Sums of squares for a spin-½ chain with XZ, X and Z terms

Each site n ∈ ℤ has a spin ½, with Pauli matrices Xₙ, Yₙ, Zₙ, and

H = Σₙ [XₙZₙ₊₁ + 0.5 (Xₙ + Zₙ)].

Bound the ground-state energy per site, e, by writing H as a constant plus squares.

Bounds are rounded outwards (lower ones down, upper ones up), but values after ≈ are rounded to the nearest. Gaps come from the printed numbers.

Term by term, e ≥ −2. Anticommuting terms do better, with a term shared among its translates where that helps: (0.5X₁ + 0.5Z₁)² = 0.5 and (0.5X₁Z₂ + 0.5X₂Z₃)² = 0.5, so e ≥ −√0.5 − √0.5 ≥ −1.415.

A square A†A has a nonnegative mean, and a Pauli string's lies in [−1, 1]. Write ≃ for equality once summed over translates.
A = 11 + 6X₃ + 4Z₄ + 4iX₁Y₂ + 7X₂Z₃ + 10X₃Z₄ has A†A = 338 + 212X₃ + 208Z₄ + 154X₂Z₃ + 268X₃Z₄ − 56X₁Z₂Z₃ + 56X₂Z₃Z₄ ≃ 338 + 212X₁ + 208Z₁ + 422X₁Z₂.
The summand of H is then ≃ (1/422) A†A − 169/211 − (1/422) X₁ + (3/422) Z₁, so e ≥ −169/211 − 1/422 − 3/422 = −171/211 ≈ −0.8104.

A better choice:
B = 12 + 4X₂ + 3Z₂ + 8X₁Z₂ − 4Z₁Z₂ + 8X₂Z₃ has B†B = 313 + 48X₁ − 24Z₁ + 96X₂ + 72Z₂ + 64Z₃ + 192X₁Z₂ − 96Z₁Z₂ + 192X₂Z₃ ≃ 313 + 144X₁ + 112Z₁ + 384X₁Z₂ − 96Z₁Z₂.
C = 11 + 5X₃ + 2Z₃ + 3Z₄ + 3iX₁Y₂ + 7X₂Z₃ + 8X₃Z₄ has C†C = 281 + 28X₂ + 158X₃ + 44Z₃ + 146Z₄ + 154X₂Z₃ + 206X₃Z₄ + 12Z₃Z₄ − 42X₁Z₂Z₃ + 42X₂Z₃Z₄ ≃ 281 + 186X₁ + 190Z₁ + 360X₁Z₂ + 12Z₁Z₂.
The summand of H is then ≃ 0.00031 B†B + 0.00245 C†C − 0.78548 − 0.00034 X₁ − 0.00022 Z₁ − 0.00104 X₁Z₂ + 0.00036 Z₁Z₂, so e ≥ −0.78548 − 0.00034 − 0.00022 − 0.00104 − 0.00036 = −0.78744.

Matrix-product states of bond dimension χ give e ≤ −0.704 (χ = 2), −0.708 (χ = 4) and −0.709 (χ = 8 to 32). From its unrounded means, the best has ⟨B†B⟩ = 47 and ⟨C†C⟩ = 25. With their weights these contribute 0.015 + 0.061 = 0.076 to its excess of about 0.078 over −0.78744, and the leftover strings the rest. The best product state found has −0.6250, which puts the correlation energy at about 0.0840. Gaps to −0.709 below are fractions of that.

A semidefinite program finds the best squares built from all strings, of limited length, in a window of sites, with leftover terms of H bounded by their size:

most factors | most sites spanned | window | strings | e ≥ | gap | time
1 | 1 | 4 | 13 | −1.092 | 456% | 0.02 s
1 | 1 | 12 | 37 | −1.090 | 454% | 0.04 s
2 | 2 | 4 | 40 | −0.762 | 63% | 0.04 s
2 | 2 | 10 | 112 | −0.756 | 56% | 0.5 s
2 | 3 | 6 | 100 | −0.744 | 42% | 0.3 s
3 | 3 | 4 | 112 | −0.761 | 62% | 0.2 s
3 | 3 | 6 | 208 | −0.729 | 24% | 3 s
2 | 3 | 10 | 184 | −0.743 | 40% | 3 s

So −0.729 ≤ e ≤ −0.709. The lower bound comes from the row (3, 3, 6), by a separate certificate that is not printed. The row (2, 3, 6) falls from −0.744 to −0.748 when the squares may not use Zₙ anywhere, −0.748 without Xₙ, −0.747 without YₙZₙ₊₁, −0.747 without XₙYₙ₊₁, −0.745 without ZₙXₙ₊₁, −0.745 without ZₙYₙ₊₁, −0.745 without YₙXₙ₊₁ and −0.745 without the identity. Other strings, which it uses no more than these, were not tested.

uncertified mean | best row's optimum | trial state
XₙZₙ₊₁ | −0.596 | −0.555
Xₙ | −0.133 | −0.155
Zₙ | −0.133 | −0.155
ZₙZₙ₊₁ | 0.075 | 0.136